The transverse-field Ising model on a polyhedron of 10 triangles and 4 quadrilaterals, at Γ = 2

With Pauli matrices on 11 sites, H = C − Γ Σ Xᵢ and C = Σ J ZᵢZⱼ over 23 bonds:
J = 1 on the path 1–2–…–11, 1–3, 1–6, 1–8, 2–8, 2–11, 3–5, 4–10, 4–11, 5–10, 6–10, 7–9, 7–10, 9–11
Bound the lowest energy E₀.

Bounds are rounded outwards (lower ones down, upper ones up), and the values g(b) are rounded down before they are summed. Errors come from the printed bounds.

C is least, −13, in 2 configurations, such as {1,2,4,5,7,9} down, which frustrates 1–2, 4–5, 6–10, 7–9, 10–11. So −13 − 11×2 = −35 ≤ E₀ ≤ −22, the energy with every X = 1. Give each site half of its bonds' energy, of size at most ½Σ|J|. Xᵢ anticommutes with that, so E₀ ≥ −10×√(2² + 2²) − √(2² + 3²) ≥ −31.890. That ignores frustration. Sharing out only 0.65C, and bounding the rest by C's minimum, E₀ ≥ −0.35×13 − 10×√(2² + 1.3²) − √(2² + 1.95²) ≥ −31.198.

No off-diagonal element is positive, so E₀ ≥ min Hψ/ψ over configurations, for any ψ > 0 (Barta). Take ψ = r^(C/2) with r = 0.823. If flipping site i raises C by 2bᵢ, then Hψ/ψ = Σ g(bᵢ) with g(b) = −b/2 − 2×0.823ᵇ, which is at least −3.622 at b = 6, −2.918 at 4, −2.355 at 2, −2 at 0, −1.953 at −2, −2.36 at −4, −3.437 at −6. The worst configuration at each value of C:
C | configurations | down spins of the worst | Hψ/ψ
−13 | 2 | {1,2,4,5,7,9} | 2g(4) + 9g(2) ≥ −27.031
−9 | 86 | {1,2,4,5,7,9,10} | 4g(4) + 2g(2) + 4g(0) + g(−2) ≥ −26.335
−5 | 474 | {1,2,5,7} | 2g(4) + 5g(2) + 4g(−2) ≥ −25.423
−1 | 732 | {3,6,8} | 3g(4) + g(2) + 3g(0) + 2g(−2) + 2g(−4) ≥ −25.735
3 | 438 | {1,2,4} | g(4) + 3g(2) + 2g(0) + 2g(−2) + 3g(−4) ≥ −24.969
7 | 248 | {3,8} | 2g(4) + 2g(0) + 4g(−2) + 2g(−4) + g(−6) ≥ −25.805
11 | 46 | {1,2} | 2g(2) + 2g(0) + 2g(−2) + 4g(−4) + g(−6) ≥ −25.493
15 | 20 | {1} | g(4) + 4g(−2) + 5g(−4) + g(−6) ≥ −25.967
23 | 2 | {} | 10g(−4) + g(−6) ≥ −27.037
So Barta's bound is E₀ ≥ −27.037.

The eigenvector certifies −24.37866 ≤ E₀ ≤ −24.37865. It has mean X ≈ 0.90, and weight ≈ 0.024 on the 2 minima of C. Optimized Barta and Rayleigh bounds, with sizes counted after symmetry, and errors from that upper end relative to the 2.37865 that it gains below −22:
  log ψ ∝ C (1 parameter): −27.028 (111%) and −24.289 (3.8%)
  a weight per bond (8 parameters): −26.012 (69%) and −24.314 (2.7%)
  + ZᵢZⱼ at distance 2 (19 parameters, 0.1 s): −24.704 (14%) and −24.3742 (0.19%)
  + all ZᵢZⱼ (20 parameters, 0.1 s): −24.648 (11%) and −24.3772 (0.061%)
  + any function of each bᵢ (32 parameters, 0.3 s): −24.491 (4.7%) and −24.37819 (0.019%)
Minimizing ⟨H⟩ subject only to ⟨O†O⟩ ≥ 0 needs no enumeration. It gives −24.576 (8.3%; 65 moments) with O spanned by 1 and single Paulis, −24.576 (8.3%; 171 moments) with bond ZZ too and −24.391 (0.52%; 1288 moments, 2 s) with all bond strings.

The two simple lower bounds at other fields, each retuned, with wC shared out among the sites and the rest bounded by C's minimum:
Γ | w | anticommutation ≥ | r | Barta ≥ | E₀ ≤
0.25 | 0.1 | −15.30 | 0.55 | −13.73 | −13.15
1 | 0.35 | −22.11 | 0.732 | −18.40 | −15.72
3 | 1 | −40.30 | 0.8684 | −36.78 | −34.64
10 | 1 | −112.43 | 0.9534 | −111.35 | −110.54